Bazley's bounds for two particles on a sphere around a magnetic monopole, with Lorentzian repulsion

Two charged particles on a sphere that is pierced evenly by three flux quanta have H = ½(π₁² + π₂²) + V, with V = 5/(0.25 + r²) along the chord r, for unit radius. The π are kinetic momenta, every Landau level is kept, and there is no Zeeman term. E is the lowest level with total angular momentum 0, whose states are spatially antisymmetric.

Bounds are rounded outwards (lower ones down, upper ones up). Gaps come from the printed numbers.

Write the state as f(r) times the free state in the lowest Landau level. On f, H = 3/2 + K + V, and means ⟨…⟩ have the weight r⁷ on [0, 2]. Here Krᵏ = ¼k(k + 8) rᵏ − k(k + 6) rᵏ⁻², so Kr² = −16 + 5r² and Kr⁴ = −40r² + 12r⁴. ⟨Krᵏ⟩ = 0 gives ⟨r²⟩ = 16/5, ⟨r⁴⟩ = 32/3, ⟨r⁶⟩ = 256/7, ⟨r⁸⟩ = 128 and ⟨r¹⁰⟩ = 4096/9.

K has eigenfunctions f₀ = 1, f₁ = 1 − (5/16)r² and f₂ = 1 − (3/4)r² + (21/160)r⁴, at 0, 5 and 12, and ⟨f₁²⟩ = ⟨1 − (5/8)r² + (25/256)r⁴⟩ = 1 − 2 + 25/24 = 1/24 and ⟨f₂²⟩ = ⟨1 − (3/2)r² + (33/40)r⁴ − (63/320)r⁶ + (441/25600)r⁸⟩ = 1 − 24/5 + 44/5 − 36/5 + 441/200 = 1/200. If P projects on the first n, Schwarz's inequality gives Bazley's V ≥ P(PV⁻¹P)⁻¹P. K plus this smaller operator is an n × n matrix with all other levels untouched, so its levels are lower bounds. V⁻¹ = (0.25 + r²)/5 needs
⟨f₀|0.25 + r²|f₀⟩ = ⟨1/4 + r²⟩ = 1/4 + 16/5 = 69/20
⟨f₀|0.25 + r²|f₁⟩ = ⟨1/4 + (59/64)r² − (5/16)r⁴⟩ = 1/4 + 59/20 − 10/3 = −2/15
⟨f₁|0.25 + r²|f₁⟩ = ⟨1/4 + (27/32)r² − (615/1024)r⁴ + (25/256)r⁶⟩ = 1/4 + 27/10 − 205/32 + 25/7 = 129/1120
⟨f₀|0.25 + r²|f₂⟩ = ⟨1/4 + (13/16)r² − (459/640)r⁴ + (21/160)r⁶⟩ = 1/4 + 13/5 − 153/20 + 24/5 = 0
⟨f₁|0.25 + r²|f₂⟩ = ⟨1/4 + (47/64)r² − (1243/1280)r⁴ + (3639/10240)r⁶ − (21/512)r⁸⟩ = 1/4 + 47/20 − 1243/120 + 3639/280 − 21/4 = −1/84
⟨f₂|0.25 + r²|f₂⟩ = ⟨1/4 + (5/8)r² − (207/160)r⁴ + (993/1280)r⁶ − (19719/102400)r⁸ + (441/25600)r¹⁰⟩ = 71/5600.
Normalized, V⁻¹ ≈ [[0.6900, −0.1306, 0], [−0.1306, 0.5529, −0.1650], [0, −0.1650, 0.5071]], which is inverted before rounding.
n = 1 gives the level 5/(69/20) ≈ 1.449 < 5, so E − 3/2 ≥ 1.449.
For n = 2, inverting and adding K gives [[1.517, 0.359], [0.359, 6.893]], with lowest eigenvalue 4.205 − √(2.688² + 0.359²) ≈ 1.493 < 12, so E − 3/2 ≥ 1.493.
For n = 3, inverting and adding K gives [[1.5248, 0.3990, 0.1298], [0.3990, 7.1076, 0.6855], [0.1298, 0.6855, 14.1948]], with lowest eigenvalue 1.496 < 21, so E − 3/2 ≥ 1.495.

Rayleigh–Ritz in the same functions gives upper bounds. Here are the bounds on E − 3/2, with gaps relative to V's shift of this level, about 1.50.
n | lower | upper | gap
1 | 1.449 | 1.527 | 5.2%
2 | 1.4933 | 1.4971 | 0.25%
4 | 1.496232 | 1.496304 | 0.0048%
8 | 1.49629455 | 1.49629480 | 1.7×10⁻⁵%
16 | 1.49629478486 | 1.49629478489 | 2.0×10⁻⁹%
Altogether 2.99629478486 ≤ E ≤ 2.99629478489.